Three spin-½ fermions in a lattice of five wells, in one dimension

Three spin-½ fermions (ħ = m = 1) move in the continuum between hard walls at x = ±5, in the potential v(x) = −cos(πx). They have the softened dipolar repulsion w(r) = 0.5/(r² + 0.5625)^(3/2). E is the lowest doublet, and E′ the lowest quartet.

Bounds, including those on one-particle levels and Onsager's cost, are rounded outwards (lower ones down, upper ones up). Gaps come from the printed numbers.

The lowest one-particle levels are:
orbital | free wavenumber | energy to first order in v | certified at least
1 | (1/10)π | 0.049 + 0 | −0.055
2 | (1/5)π | 0.197 + 0 | 0.080
3 | (3/10)π | 0.444 + 0 | 0.294
4 | (2/5)π | 0.790 + 0 | 0.554
5 | (1/2)π | 1.234 − 0.500 | 0.709
Dropping w gives E ≥ −2 × 0.055 + 0.080 = −0.030.

Onsager: w is positive definite, so the three particles with countercharges 0.5, 0.4 and 0.5 at −2.5, 0 and 2.5 have energy ≥ 0, self-terms included. In place of their repulsion, v gains 0.5w(|x + 2.5|) + 0.4w(|x|) + 0.5w(|x − 2.5|), at a cost of ½(3 + 0.5² + 0.4² + 0.5²)w(0) + 0.4w(2.5) + 0.25w(5) ≤ 2.182. The new levels give E ≥ 2 × 0.259 + 0.351 − 2.182 = −1.313, worse than dropping w.

A preliminary trial state gives E ≤ 0.3. Bazley's inequality w ≥ P[P(w + c)⁻¹P]⁻¹P − c holds for any projection P and shift c > 0. If P keeps the orbital products with energy under the cutoff 0.3 + 3c, all others stay at or above 0.3, and a finite matrix gives the bound. Projected singly, the pairs in the orbitals (1,1,2), even or odd under exchange, would trade means for harmonic means:
pair | number | ⟨w⟩ | 1/⟨1/(w + 0.05)⟩ − 0.05
(1,1) even | 1 | 0.255 | 0.062
(1,2) odd | 1.5 | 0.178 − 0.152 ≈ 0.026 | 0.015
(1,2) even | 0.5 | 0.178 + 0.152 ≈ 0.330 | 0.093
First order is about −0.030 + 0.255 + 1.5 × 0.026 + 0.5 × 0.330 ≈ 0.429. The cutoff 0.45 keeps six doublets and gives 0.149. The best trial state's main configurations in the first eight orbitals have these uncertified weights.
orbitals | energy | in that matrix's lowest state | in the best trial state
(1,1,2) | −2 × 0.055 + 0.080 = −0.030 | 0.9765 | 0.8210
(1,2,3) | −0.055 + 0.080 + 0.294 = 0.319 | 0.0188 | 0.0742
(2,3,3) | 0.080 + 2 × 0.294 = 0.668 | left out | 0.0349
(1,1,4) | −2 × 0.055 + 0.554 = 0.444 | 0.0047 | 0.0273
(1,2,5) | −0.055 + 0.080 + 0.709 = 0.734 | left out | 0.0149
(2,2,4) | 2 × 0.080 + 0.554 = 0.714 | left out | 0.0068
(2,3,5) | 0.080 + 0.294 + 0.709 = 1.083 | left out | 0.0053
all others | – | under 0.0005 | 0.0156

Rayleigh–Ritz gives upper bounds, and gaps are relative to w's effect, 0.323.
c | cutoff | states | lower | upper | gap | time
0.05 | 0.45 | 6 | 0.14 | 0.38 | 74% | 30 ms
0.2 | 0.9 | 18 | 0.236 | 0.318 | 25% | 40 ms
0.7 | 2.4 | 48 | 0.279 | 0.298 | 5.9% | 40 ms
1.5 | 4.8 | 141 | 0.2894 | 0.2941 | 1.5% | 60 ms
3 | 9.3 | 393 | 0.29231 | 0.29306 | 0.23% | 0.14 s
7 | 21.3 | 1407 | 0.292836 | 0.292878 | 0.013% | 1.7 s
So 0.292836 ≤ E ≤ 0.292878. The trial state has ⟨Σw⟩ ≈ 0.214 and largest natural occupations 1.820, 0.997, 0.147, 0.023.

The same method encloses the other state.
state | bound without w | main orbitals and weight | lower | upper | minus E
lowest quartet | 0.319 | (1,2,3), 99% | 0.4216012 | 0.4216056 | [0.1287232, 0.1287696]

Other repulsions give:
w | E | E′ − E
0.05/(r² + 0.5625)^(3/2) | [0.01620, 0.01625] | [0.31500, 0.31506]
0.125/(r² + 0.5625)^(3/2) | [0.07671, 0.07689] | [0.27044, 0.27063]
0.25/(r² + 0.5625)^(3/2) | [0.16296, 0.16340] | [0.20977, 0.21023]
0.75/(r² + 0.5625)^(3/2) | [0.38347, 0.38422] | [0.08195, 0.08273]